Raising a lower bound with many small moment matrices: some out-of-plane π and unpaired electrons of Cu(CO)F₂ with its C–O bond stretched to 1.75 Å

Cu(CO)F₂, trigonal planar at the metal, with its C–O bond stretched from 1.15 to 1.75 Å. We keep 7 electrons in 5 delocalized ROHF/def2-SVP orbitals of the doublet, named by their main parts, and freeze the other 54. Filled in the mean field: 1 = p(O) + p(F4) + p(F5), 2 = p(O) − p(F4) − p(F5), 3 = p(F4) − p(F5). Half filled: 4 = d(Cu). Empty: 5 = p(C).

Let a_p and b_p remove an up and a down electron from orbital p, and E_pq = a_p†a_q + b_p†b_q. Then H = Σ h_pq E_pq + ½ Σ (pq|rs) (E_pq E_rs − δ_qr E_ps) is defined by these rounded integrals, with h_pq = h_qp and (pq|rs) = (qp|rs) = (rs|pq). Any others are set to zero. That can drop small repulsion integrals, apart from their mean field, which we add to h. With that and the rounding, this H is only a model of the active space. Energies are in millihartree.
h11 = −2185, h22 = −2025, h33 = −2319, h44 = −2414, h55 = −1703, h12 = 197, h15 = 39, h25 = 10
(11|11) = 352, (11|22) = 320, (11|33) = 390, (11|44) = 267, (11|55) = 233, (22|22) = 430, (22|33) = 243, (22|44) = 209, (22|55) = 296, (33|33) = 525, (33|44) = 309, (33|55) = 170, (44|44) = 1022, (44|55) = 287, (55|55) = 554
(12|12) = 200, (13|13) = 231, (15|15) = 29, (23|23) = 107, (25|25) = 54, (34|34) = 2, (35|35) = 2, (45|45) = 3
(11|12) = −45, (11|15) = −25, (11|25) = −16, (22|12) = 123, (22|15) = −51, (22|25) = −76, (33|12) = −183, (33|15) = −10, (33|25) = 27, (44|12) = −66, (44|15) = 20, (44|25) = 32, (55|12) = 87, (55|15) = 52, (55|25) = 43
(12|15) = −26, (12|25) = −66, (13|23) = −157, (13|35) = −20, (15|25) = 37, (23|35) = 14

E₀ is the lowest energy of this finite-basis H for 7 electrons with total spin 1/2. ⟨H⟩ is linear in the moments γ_pq = ⟨E_pq⟩ and Γ(pq|rs) = ⟨E_pq E_rs⟩ − δ_qr γ_ps, the spin-free one- and two-electron reduced density matrices (RDMs). As H is real, we can take the state to be real, with γ_pq = γ_qp and Γ(pq|rs) = Γ(rs|pq) = Γ(qp|sr). Minimizing ⟨H⟩ over all values of the moments that meet a chosen set of necessary conditions is a semidefinite program, and gives a lower bound (the variational 2-RDM method, or bootstrap).

Our operators are the excitations E_pq, the triplet excitations M_pq = √6 b_p†a_q, the singlet pairs S_pq = b_q a_p + b_p a_q, the triplet pairs T_pq = √6 a_q a_p, the hole pairs S† and T†, and c_p = √2 a_p and c†. The square roots only clear fractions. Averaging a state over all directions of its spin leaves γ and Γ unchanged, so we always do so, for trial states too. Then γ and Γ determine the averages of our operators' products. Normal ordering gives
⟨S_pq†S_rs⟩ = Γ(pr|qs) + Γ(ps|qr)
⟨T_pq†T_rs⟩ = Γ(pr|qs) − Γ(ps|qr)
For holes, add 2δ_pq w_rs + 2δ_rs w_pq − δ_ps w_rq − δ_rq w_ps to each Γ(pq|rs), where w = δ − γ.

The N-representability conditions that we impose are:
- Sum rules, two for the number of electrons and one for the total spin: Σ γ_pp = 7, Σ_r Γ(pq|rr) = 6γ_pq and Σ Γ(pq|qp) = −12.
- Box bounds: 0 ≤ γ_pp ≤ 2, 0 ≤ Γ(pp|qq) ≤ 4, and any other γ is within ±1 and Γ within ±2.
- ⟨A†A⟩ ≥ 0 for each single operator A above.
- The square O†O has ⟨O†O⟩ ≥ 0 for every real combination O of the operators in a chosen basis, so that their moment matrix ⟨A†B⟩ is positive semidefinite. It has a block for each type of operator, and the constant 1 counts as type E. Complete blocks give the P (S, T), Q (S†, T†) and G (E, M) conditions.

This H is small enough to diagonalize, so we do that first. To make a trial state, we take the main kets of the exact lowest state, and optimize and round their amplitudes. This trial state, which we don't normalize, gives an upper bound. In its kets, pq creates the singlet pair a_p†b_q† + a_q†b_p†, pp creates a_p†b_p†, and a lone p creates a_p†.
ψ = 500|11 22 33 4⟩ − 43|11 33 55 4⟩ + 40|11 25 33 4⟩ + 31|12 33 55 4⟩ + 28|15 22 33 4⟩ − 24|22 33 55 4⟩
Its energy is U ≈ −9871.852, and its correlation energy, counted from its first ket, is 10.9. The orbitals hold 1.98, 1.97, 2.00, 1.00 and 0.05 electrons. By the gap we mean U minus the lower bound, and by a gain or loss a rise or fall of the lower bound. We also solve with complete blocks beforehand, and use that bound and E₀ to judge our progress and decide when to stop.

We start with these operators in the basis:
Complete blocks: E, M
The bound is then −9929.2.

Small matrices are cheaper than large ones, so instead of enlarging that basis we now choose small sets of operators of one type, and require each set's own moment matrix to be positive semidefinite. Sets may overlap. A step can start a new set, extend one, or merge two, and its cost is the number of new entries below the diagonal. At each step we look for moves that would rule out the current minimizer, and shortlist them by cheap estimates that use ψ. We try each candidate by solving again, and keep the one that gains most for its cost. Those that we show or work through are picked afterwards: the best of each sort of move, and a random sample of the others. Choices are made before rounding, and ties or very near ties are broken arbitrarily. Gains, losses and computed bounds follow from the rounded gaps, so a very small gain or loss shows as zero. Moments, matrix entries, weights and other diagnostics are each rounded from unrounded values, so they can disagree in the last digits, or show as zero when small. Numbers are computed in floating point unless they are called proved. Proved bounds are rounded outwards, and the windows between them come from the printed numbers, as do percentages. By the minimizer we mean the optimal moments, taken near their analytic centre if they aren't unique.

The dual solution is a certificate: it writes ⟨H⟩ as the bound plus nonnegative terms, such as weighted squares. A term's slack is its value in ψ, so the slacks add up to the gap and show where the bound, or ψ, falls short. In a tight certificate, an operator's square can therefore have a large weight only if the operator nearly annihilates ψ. A certificate's split into squares isn't unique, so squares that we quote in different places can come from different splits.

Step 1. The gap is 57.3. We try 18 candidates, and show 5.
Terms with most slack, taking at most one from each block: the square of E22 − 0.88 E25 − 0.72 E15 − 3.35 + … with weight 58 has 33.
The off-diagonal moments that lower the minimizer's energy most, relative to ψ, are Γ(13|13) = −0.14 (0.00 in ψ; coefficient 231 in ⟨H⟩, counting every term with this moment), Γ(12|22) = −0.14 (−0.01 in ψ; coefficient 246 in ⟨H⟩), Γ(12|25) = 0.11 (−0.08 in ψ; coefficient −132 in ⟨H⟩) and γ12 = −0.09 (−0.02 in ψ; coefficient 394 in ⟨H⟩).
candidate | a violated O | ⟨O†O⟩ | in ψ | cost | gain
start {S22, S55} | S55 + 0.2 S22 | −0.076 | 0.090 | 1 | 0.6
start {S25, S55} | S55 + 0.4 S25 | −0.16 | 0.042 | 1 | 3.6
start {S12†, S22†} | S12† + S22† | −0.22 | 0.085 | 1 | 3.1
start {S12†, S33†} | S12† − S33† | −0.31 | 0.015 | 1 | 0.0
start {S33†, S44†, S55†} | S44† + 0.8 S33† + 0.5 S55† | −1.7 | 1.0 | 3 | 1.5
We start {S25, S55}.

Step 2. The gap is 53.7. We try 18 candidates, and show 5.
The minimizer has Γ(22|33) = 3.17 (3.93 in ψ) and Γ(11|33) = 3.23 (3.96 in ψ). For A = S13† and B = S23†,
⟨A†A⟩ = 2 − γ11 − γ33 + Γ(11|33) + Γ(13|31) = 0
⟨A†B⟩ = −γ12 + Γ(12|33) + Γ(13|32) = 0.22, ⟨B†B⟩ = 2 − γ22 − γ33 + Γ(22|33) + Γ(23|32) = 0
So O = A − B has ⟨O†O⟩ = −0.44, against 0 in ψ.
candidate | a violated O | ⟨O†O⟩ | in ψ | cost | gain
add S15 to {S25, S55} | S55 + 0.5 S15 | −0.19 | 0.049 | 2 | 9.5
start {S13†, S23†} | S13† − S23† | −0.44 | 0 | 1 | 9.3
start {S22†, S55†} | S22† + 0.4 S55† | −0.26 | 0.38 | 1 | 1.6
start {S33†, S44†} | S33† + S44† | −1.1 | 0 | 1 | 0.4
start {S33†, S44†, S55†} | S44† + 0.8 S33† + 0.5 S55† | −1.8 | 1.0 | 3 | 1.5
We start {S13†, S23†}.

Step 3. The gap is 44.4. We try 19 candidates, and show 7.
The minimizer has Γ(22|22) = 1.49 (1.95 in ψ), Γ(11|11) = 1.53 (1.97 in ψ), Γ(13|13) = −0.14 (0.00 in ψ; coefficient 231 in ⟨H⟩), γ11 = 1.76, γ22 = 1.74, γ33 = 1.88, Γ(12|12) = −0.13, Γ(23|23) = −0.12 and Γ(33|33) = 1.76. For O = S11† + S22† + S33†,
⟨O†O⟩ = [4 − 4γ11 + 2Γ(11|11)] + [4 − 4γ22 + 2Γ(22|22)] + [4 − 4γ33 + 2Γ(33|33)] + 4Γ(12|12) + 4Γ(13|13) + 4Γ(23|23) = 0.02 + 0.02 + 0.00 − 0.52 − 0.56 − 0.48 = −1.52, against 0.07 in ψ.
candidate | a violated O | ⟨O†O⟩ | in ψ | cost | gain
add S15 to {S25, S55} | S55 + 0.5 S15 | −0.18 | 0.049 | 2 | 9.3
start {S44, S55} | S44 + S55 | −1.7 | 0.07 | 1 | 1.0
start {S11†, S22†} | S11† + S22† | −0.51 | 0.069 | 1 | 4.2
start {S11†, S22†, S33†} | S11† + S22† + S33† | −1.5 | 0.07 | 3 | 7.5
start {S22†, S25†} | S22† − 0.6 S25† | −0.12 | 0.006 | 1 | 0.8
start {S44†, S55†} | S44† + 0.4 S55† | −0.45 | 0.62 | 1 | 1.0
start {T13†, T23†} | T13† − T23† | −0.13 | 0 | 1 | 2.0
We add S15 to {S25, S55}.

Step 4. The gap is 35.1. We try 21 candidates, and show 6.
Slack in each block or other part of the certificate, leaving out any that rounds to zero: single operators 0.5, E 30.4, M 3.0, S 1.2.
Terms with most slack: the square of E22 + 0.66 E11 − 0.61 E25 − 3.74 + … with weight 128 has 15.
Off the diagonal, the energy is lowered most by Γ(13|13) = −0.14 (0.00 in ψ; coefficient 231 in ⟨H⟩), Γ(12|12) = −0.09 (0.01 in ψ; coefficient 200 in ⟨H⟩) and Γ(12|33) = 0.00 (−0.05 in ψ; coefficient −366 in ⟨H⟩).
The minimizer has Γ(33|33) = 1.731 (2.00 in ψ), γ11 = 1.80, γ33 = 1.865, γ55 = 0.58, Γ(11|55) = 0.95, Γ(13|53) = 0.070 and Γ(15|51) = −0.37. For O = S33† − 0.5 S15†,
⟨O†O⟩ = [4 − 4γ33 + 2Γ(33|33)] + 0.25[2 − γ11 − γ55 + Γ(11|55) + Γ(15|51)] − 2Γ(13|53) = 0.002 + 0.050 − 0.140 = −0.088, against 0.0030 in ψ.
candidate | a violated O | ⟨O†O⟩ | in ψ | cost | gain
add S35† to {S13†, S23†} | S13† − 0.7 S23† − 0.6 S35† | −0.10 | 0 | 2 | 5.2
start {S11†, S12†} | S11† − S12† | −0.28 | 0.001 | 1 | 5.0
start {S12†, S15†} | S12† − 0.5 S15† | −0.068 | 0.0045 | 1 | 0.8
start {S12†, S55†} | S12† + 0.2 S55† | −0.061 | 0.073 | 1 | 0.6
start {S15†, S33†} | S33† − 0.5 S15† | −0.088 | 0.0030 | 1 | 1.1
start {S44†, S55†} | S44† + 0.4 S55† | −0.41 | 0.62 | 1 | 0.6
We start {S11†, S12†}.

Step 5. The gap is 30.1. We try 20 candidates, and show 6.
The minimizer has Γ(22|22) = 1.49 (1.95 in ψ), Γ(24|24) = 0.13 (0.00 in ψ; coefficient 0 in ⟨H⟩), γ22 = 1.74, γ44 = 1.00 and Γ(44|44) = 0.00. For O = S22† − S44†,
⟨O†O⟩ = [4 − 4γ22 + 2Γ(22|22)] + [4 − 4γ44 + 2Γ(44|44)] − 4Γ(24|24) = 0.02 + 0.00 − 0.52 = −0.50, against 0.029 in ψ.
candidate | a violated O | ⟨O†O⟩ | in ψ | cost | gain
add S33† to {S11†, S12†} | S33† + 0.9 S11† | −0.42 | 0.007 | 2 | 17.4
start {S44, S55} | S44 + 0.9 S55 | −1.4 | 0.05 | 1 | 0.6
start {S11†, S22†} | S11† + S22† | −0.59 | 0.069 | 1 | 3.9
start {S22†, S44†} | S22† − S44† | −0.50 | 0.029 | 1 | 0.0
start {S33†, S44†} | S33† + S44† | −1.1 | 0 | 1 | 0.4
start {T13†, T23†} | T13† − 0.8 T23† | −0.16 | 0 | 1 | 4.1
We add S33† to {S11†, S12†}.

Step 6. The gap is 12.73. We try 21 candidates, and show 5.
Slack by part: single operators 0.5, E 7.8, M 3.2, S 0.9, S† 0.3.
Terms with most slack: the square of E22 + 0.78 E55 + 0.66 E12 − 3.64 + … with weight 184 has 6.8; the square of M25 + 0.7 M15 + 0.26 M22 − 0.21 M52 + … with weight 24 has 2.5.
candidate | a violated O | ⟨O†O⟩ | in ψ | cost | gain
add S22† to {S11†, S12†, S33†} | S22† + 0.9 S11† | −0.28 | 0.064 | 3 | 4.97
start {S11†, S22†} | S22† + 0.9 S11† | −0.28 | 0.064 | 1 | 3.09
start {S11†, S22†, S25†} | S22† + 0.8 S11† − 0.5 S25† | −0.37 | 0.027 | 3 | 4.39
start {S13†, S35†} | S13† − 0.8 S35† | −0.027 | 0 | 1 | 0.44
start {S22†, S55†} | S22† + 0.2 S55† | −0.12 | 0.050 | 1 | 2.13
We start {S11†, S22†}.

Step 7. The gap is 9.64. We try 23 candidates, and show 7.
The minimizer has Γ(22|22) = 1.744 (1.95 in ψ), Γ(23|23) = −0.041 (0.00 in ψ; coefficient 107 in ⟨H⟩), γ22 = 1.867, γ33 = 1.976 and Γ(33|33) = 1.956. For O = S33† + 0.9 S22†,
⟨O†O⟩ = [4 − 4γ33 + 2Γ(33|33)] + 0.81[4 − 4γ22 + 2Γ(22|22)] + 3.6Γ(23|23) = 0.008 + 0.016 − 0.148 = −0.124, against 0.023 in ψ.
candidate | a violated O | ⟨O†O⟩ | in ψ | cost | gain
merge {S11†, S12†, S33†} and {S11†, S22†} | S33† + 0.9 S22† | −0.12 | 0.023 | 2 | 1.88
add S44† to {S11†, S12†, S33†} | S33† + S44† | −0.43 | 0 | 3 | 0.19
add S44† to {S11†, S22†} | S22† − S44† | −0.28 | 0.029 | 2 | 0.00
add S55† to {S11†, S22†} | S22† + 0.2 S55† | −0.063 | 0.050 | 2 | 2.95
start {S11†, S44†} | S44† − 0.9 S11† | −0.17 | 0.007 | 1 | 0.00
start {S22†, S33†} | S33† + 0.9 S22† | −0.12 | 0.023 | 1 | 1.46
start {S44†, S55†} | S44† + 0.2 S55† | −0.12 | 0.15 | 1 | 0.55
We add S55† to {S11†, S22†}.

Step 8. The gap is 6.69. We try 23 candidates, and show 8.
Terms with most slack: the square of E22 + 0.85 E55 + 0.67 E11 − 3.65 + … with weight 160 has 2.9; the square of M15 + 0.66 M25 + 0.3 M22 − 0.25 M55 + … with weight 29 has 0.9.
The minimizer has Γ(14|24) = 0.07 (0.00 in ψ; coefficient 0 in ⟨H⟩) and Γ(11|22) = 3.67 (3.90 in ψ). For A = S12† and B = S44†,
⟨A†A⟩ = 2 − γ11 − γ22 + Γ(11|22) + Γ(12|21) = 0.00
⟨A†B⟩ = 2Γ(14|24) = 0.13, ⟨B†B⟩ = 4 − 4γ44 + 2Γ(44|44) = 0.00
So O = A − B has ⟨O†O⟩ = −0.26, against 0.015 in ψ.
candidate | a violated O | ⟨O†O⟩ | in ψ | cost | gain
merge {S11†, S12†, S33†} and {S11†, S22†, S55†} | S12† + 0.5 S22† + 0.2 S55† | −0.11 | 0.035 | 4 | 6.24
add S25† to {S11†, S12†, S33†} | S12† − 0.5 S25† | −0.031 | 0.0019 | 3 | 1.44
add S12† to {S11†, S22†, S55†} | S12† + 0.1 S55† | −0.056 | 0.0056 | 3 | 5.26
start {S44, S55} | S44 + 0.9 S55 | −0.93 | 0.054 | 1 | 0.58
start {S12†, S44†} | S12† − S44† | −0.26 | 0.015 | 1 | 0.00
start {S12†, S55†} | S12† + 0.1 S55† | −0.056 | 0.0056 | 1 | 4.18
start {S15†, S22†} | S15† − 0.8 S22† | −0.028 | 0.0006 | 1 | 0.30
start {S22†, S25†} | S22† − 0.8 S25† | −0.036 | 0.0019 | 1 | 0.28
We start {S12†, S55†}.

Step 9. The gap is 2.511. We try 23 candidates, and show 6.
Slack by part: E 1.68, M 0.44, S 0.21, S† 0.18.
Terms with most slack: the square of E22 + 0.88 E55 + 0.66 E11 − 3.62 + … with weight 163 has 1.2.
The minimizer has Γ(22|22) = 1.865 (1.95 in ψ), Γ(23|23) = −0.034 (0.000 in ψ; coefficient 107 in ⟨H⟩), Γ(33|33) = 1.955 (2.00 in ψ), γ22 = 1.921, γ33 = 1.976, γ55 = 0.14, Γ(25|25) = −0.19, Γ(35|35) = −0.08 and Γ(55|55) = 0.05. For O = S33† + 0.9 S22† + 0.1 S55†,
⟨O†O⟩ = [4 − 4γ33 + 2Γ(33|33)] + 0.81[4 − 4γ22 + 2Γ(22|22)] + 0.01[4 − 4γ55 + 2Γ(55|55)] + 3.6Γ(23|23) + 0.4Γ(35|35) + 0.36Γ(25|25) = 0.006 + 0.037 + 0.035 − 0.122 − 0.032 − 0.068 = −0.144, against 0.002 in ψ.
candidate | a violated O | ⟨O†O⟩ | in ψ | cost | gain
merge {S11†, S12†, S33†} and {S11†, S22†, S55†} | S33† + 0.9 S22† + 0.1 S55† | −0.14 | 0.002 | 4 | 2.064
merge {S11†, S22†, S55†} and {S12†, S55†} | S12† + 0.9 S22† + 0.2 S55† | −0.039 | 0.014 | 2 | 1.083
add S33† to {S11†, S22†, S55†} | S33† + 0.9 S22† + 0.1 S55† | −0.14 | 0.002 | 3 | 1.251
add S22† to {S12†, S55†} | S12† + 0.9 S22† + 0.2 S55† | −0.039 | 0.014 | 2 | 1.049
start {S22†, S25†} | S22† − 0.9 S25† | −0.032 | 0.0008 | 1 | 0.240
start {T13†, T23†} | T13† − T23† | −0.054 | 0 | 1 | 0.966
We start {T13†, T23†}.

Step 10. The gap is 1.545. We try 23 candidates, and show 6.
Terms with most slack: the square of E22 + 0.91 E55 + 0.68 E11 − 4.13 + … with weight 238 has 0.60; the square of M45 − 0.23 M54 − 0.06 M42 + 0.06 M14 + … with weight 0.90 has 0.19; the square of S55 + 0.78 S25 + 0.69 S15 with weight 40 has 0.16.
The minimizer has Γ(22|22) = 1.881 (1.95 in ψ), Γ(23|23) = −0.020 (0.000 in ψ; coefficient 107 in ⟨H⟩), Γ(33|33) = 1.978 (2.000 in ψ), γ22 = 1.930, γ33 = 1.989, γ55 = 0.11, Γ(25|25) = −0.19, Γ(35|35) = −0.03 and Γ(55|55) = 0.04. For O = S33† + 0.9 S22† + 0.1 S55†,
⟨O†O⟩ = [4 − 4γ33 + 2Γ(33|33)] + 0.81[4 − 4γ22 + 2Γ(22|22)] + 0.01[4 − 4γ55 + 2Γ(55|55)] + 3.6Γ(23|23) + 0.4Γ(35|35) + 0.36Γ(25|25) = 0.000 + 0.034 + 0.036 − 0.072 − 0.012 − 0.068 = −0.082, against 0.0020 in ψ.
candidate | a violated O | ⟨O†O⟩ | in ψ | cost | gain
merge {S11†, S12†, S33†} and {S11†, S22†, S55†} | S33† + 0.9 S22† + 0.1 S55† | −0.082 | 0.0020 | 4 | 1.103
add S33† to {S11†, S22†, S55†} | S33† + 0.9 S22† + 0.1 S55† | −0.082 | 0.0020 | 3 | 0.653
add S22† to {S12†, S55†} | S12† + 0.9 S22† + 0.2 S55† | −0.024 | 0.014 | 2 | 0.516
start {S33, S44} | S44 + 0.04 S33 | −0.0062 | 0.0064 | 1 | 0.097
start {S44, S55} | S44 + 0.9 S55 | −0.71 | 0.054 | 1 | 0.489
start {S15†, S25†, S33†} | S33† − 0.7 S15† + 0.5 S25† | −0.020 | <0.0001 | 3 | 0.383
We start {S44, S55}.

Step 11. The gap is 1.056. We try 24 candidates, and show 8.
Slack by part: E 0.69, M 0.17, S 0.15, S† 0.05.
The minimizer has Γ(25|33) = 0.19 (0.27 in ψ; coefficient 54 in ⟨H⟩) and Γ(22|33) = 3.85 (3.93 in ψ). For A = T23† and B = T35†,
⟨A†A⟩ = 6 − 3γ22 − 3γ33 + Γ(22|33) − Γ(23|32) = 0
⟨A†B⟩ = 3γ25 + Γ(23|35) − Γ(25|33) = 0.018, ⟨B†B⟩ = 6 − 3γ33 − 3γ55 + Γ(33|55) − Γ(35|53) = 0.017
So O = A − 0.6B has ⟨O†O⟩ = −0.015, against 0 in ψ.
candidate | a violated O | ⟨O†O⟩ | in ψ | cost | gain
merge {S11†, S22†, S55†} and {S12†, S55†} | S12† + 0.9 S22† + 0.16 S55† | −0.029 | 0.0016 | 2 | 0.534
add S22† to {S11†, S12†, S33†} | S33† + 0.6 S22† | −0.030 | 0.010 | 3 | 0.584
add S44† to {S11†, S12†, S33†} | S33† + S44† | −0.30 | 0 | 3 | 0.138
add S15† to {S11†, S22†, S55†} | S15† − 0.7 S22† | −0.027 | 0.0001 | 3 | 0.220
add S44† to {S11†, S22†, S55†} | S44† + 0.9 S22† | −0.19 | 0.023 | 3 | 0.000
add S22† to {S12†, S55†} | S12† + 0.9 S22† + 0.16 S55† | −0.029 | 0.0016 | 2 | 0.505
start {S22†, S44†} | S44† + 0.9 S22† | −0.19 | 0.023 | 1 | 0.000
start {T23†, T35†} | T23† − 0.6 T35† | −0.015 | 0 | 1 | 0.386
We start {T23†, T35†}.

Step 12. The gap is 0.670. We try 20 candidates, and show 6.
Terms with most slack: the square of E22 + 0.97 E55 + 0.71 E11 − 4.48 + … with weight 249 has 0.29; the square of M35 − 0.9 M32 + 0.29 M23 + 0.21 M31 + … with weight 8.7 has 0.08.
The minimizer has Γ(33|33) = 1.988 (2.000 in ψ) and Γ(23|23) = −0.011 (0.000 in ψ; coefficient 107 in ⟨H⟩). For A = S33† and B = S22†,
⟨A†A⟩ = 4 − 4γ33 + 2Γ(33|33) = 0
⟨A†B⟩ = 2Γ(23|23) = −0.022, ⟨B†B⟩ = 4 − 4γ22 + 2Γ(22|22) = 0.036
So O = A + 0.5B has ⟨O†O⟩ = −0.013, against 0.0071 in ψ.
candidate | a violated O | ⟨O†O⟩ | in ψ | cost | gain
merge {S11†, S22†, S55†} and {S12†, S55†} | S12† + 0.9 S22† + 0.15 S55† | −0.026 | 0.0004 | 2 | 0.419
add S44† to {S11†, S12†, S33†} | S33† + S44† | −0.24 | 0 | 3 | 0.112
add S12† to {S11†, S22†, S55†} | S12† + 0.9 S22† + 0.15 S55† | −0.026 | 0.0004 | 3 | 0.419
add S22† to {S12†, S55†} | S12† + 0.9 S22† + 0.15 S55† | −0.026 | 0.0004 | 2 | 0.410
start {S15†, S33†} | S33† − 0.7 S15† | −0.012 | 0.0059 | 1 | 0.065
start {S22†, S33†} | S33† + 0.5 S22† | −0.013 | 0.0071 | 1 | 0.214
We start {S22†, S33†}.

Step 13. The gap is 0.456. We try 25 candidates, and show 8.
Slack by part: E 0.267, M 0.084, S 0.024, S† 0.081.
Terms with most slack: the square of E22 + E55 + 0.68 E11 − 4.41 + … with weight 249 has 0.17; the square of S33† + 0.17 S22† with weight 56 has 0.05.
The minimizer has γ25 = 0.117 (0.134 in ψ; coefficient 20 in ⟨H⟩) and Γ(22|22) = 1.928 (1.946 in ψ). For A = S25† and B = S22†,
⟨A†A⟩ = 2 − γ22 − γ55 + Γ(22|55) + Γ(25|52) = 0.027
⟨A†B⟩ = −2γ25 + 2Γ(22|25) = 0.039, ⟨B†B⟩ = 4 − 4γ22 + 2Γ(22|22) = 0.032
So O = A − 0.9B has ⟨O†O⟩ = −0.017, against less than 0.0001 in ψ.
candidate | a violated O | ⟨O†O⟩ | in ψ | cost | gain
merge {S11†, S22†, S55†} and {S12†, S55†} | S12† + S22† + 0.15 S55† | −0.017 | <0.0001 | 2 | 0.247
add S33† to {S11†, S22†, S55†} | S22† + S33† + 0.1 S55† | −0.026 | 0.0008 | 3 | 0.164
add S22† to {S12†, S55†} | S12† + S22† + 0.15 S55† | −0.017 | <0.0001 | 2 | 0.245
add S12† to {S22†, S33†} | S33† − 0.4 S12† + 0.3 S22† | −0.0029 | <0.00001 | 2 | 0.099
add S25† to {S22†, S33†} | S25† − 0.9 S22† | −0.017 | <0.0001 | 2 | 0.103
start {S22†, S25†} | S25† − 0.9 S22† | −0.017 | <0.0001 | 1 | 0.074
start {S33†, S44†} | S33† + S44† | −0.16 | 0 | 1 | 0.074
start {T12†, T15†} | T12† + 0.6 T15† | −0.0068 | 0 | 1 | 0.035
We merge {S11†, S22†, S55†} and {S12†, S55†}.

We stop here, because the gap meets our target of 0.286. We did try 24 more candidates, which would have gained up to 0.127, but we leave them out. We end with 8 sets and 17 entries, for which the bound is −9872.061 and the gap is 0.209:
set | loss if removed
S15, S25, S55 | 18.07
S44, S55 | 0.388
S13†, S23† | 21.08
S11†, S12†, S33† | 1.780
S22†, S33† | 0.042
S11†, S12†, S22†, S55† | 8.94
T13†, T23† | 0.189
T23†, T35† | 0.169
Merging all the sets of each type would take 30 entries and leave a gap of 0.085.

Completing every block, which gives all of P, Q and G, would leave a gap of 0.032. Adding the T1 and T2 conditions as well, ⟨O†O + OO†⟩ ≥ 0 for every cubic O, would leave 0.004.

The sum-of-squares certificate for the conditions that we chose, rounded to rational numbers and verified in exact arithmetic, proves E₀ ≥ −9872.062. These are some of its main squares:
weight | operator | slack
185 | S12† + 0.19 S22† + 0.08 S55† + 0.03 S11† | 0.0002
72 | S22† + 0.61 S11† + 0.12 S55† | 0.002
70 | E32 − 0.76 E13 + 0.56 E23 + 0.43 E35 + … | 0.002
37 | S25 + 0.97 S55 + 0.77 S15 | 0.006
31 | M25 + 0.54 M12 + 0.42 M11 + 0.31 M22 + … | 0.003
29 | M15 + 0.62 M22 − 0.48 M12 − 0.19 M55 + … | 0.003
To see why S12† and S55† go together, note that S12†|12 33 55 4⟩ = −S55†|11 22 33 4⟩. These kets have amplitudes 31 and 500 in ψ, so they cancel in S12† + 0.062 S55†. Its square averages to 0 in ψ, against 0.015 for S12† alone.
Note that S22†|11 33 55 4⟩ = S55†|11 22 33 4⟩. These kets have amplitudes −43 and 500 in ψ, so they cancel in S22† + 0.086 S55†. Its square averages to 0 in ψ, against 0.029 for S22† alone.
The operator E13 − 0.7 E23 puts an electron into the combination of orbitals φ1 − 0.7φ2 (where φ_p is orbital p), which already holds 2.00 electrons. So its square averages to only 0.00005 in ψ, against 0.018 for E13 alone.

With the trial state, we have proved −9872.062 ≤ E₀ ≤ −9871.852, a window of 0.210, or 1.9% of ψ's correlation energy. Our earlier diagonalization gave E₀ ≈ −9871.856, so the lower bound is off by 0.206 and the upper by 0.004.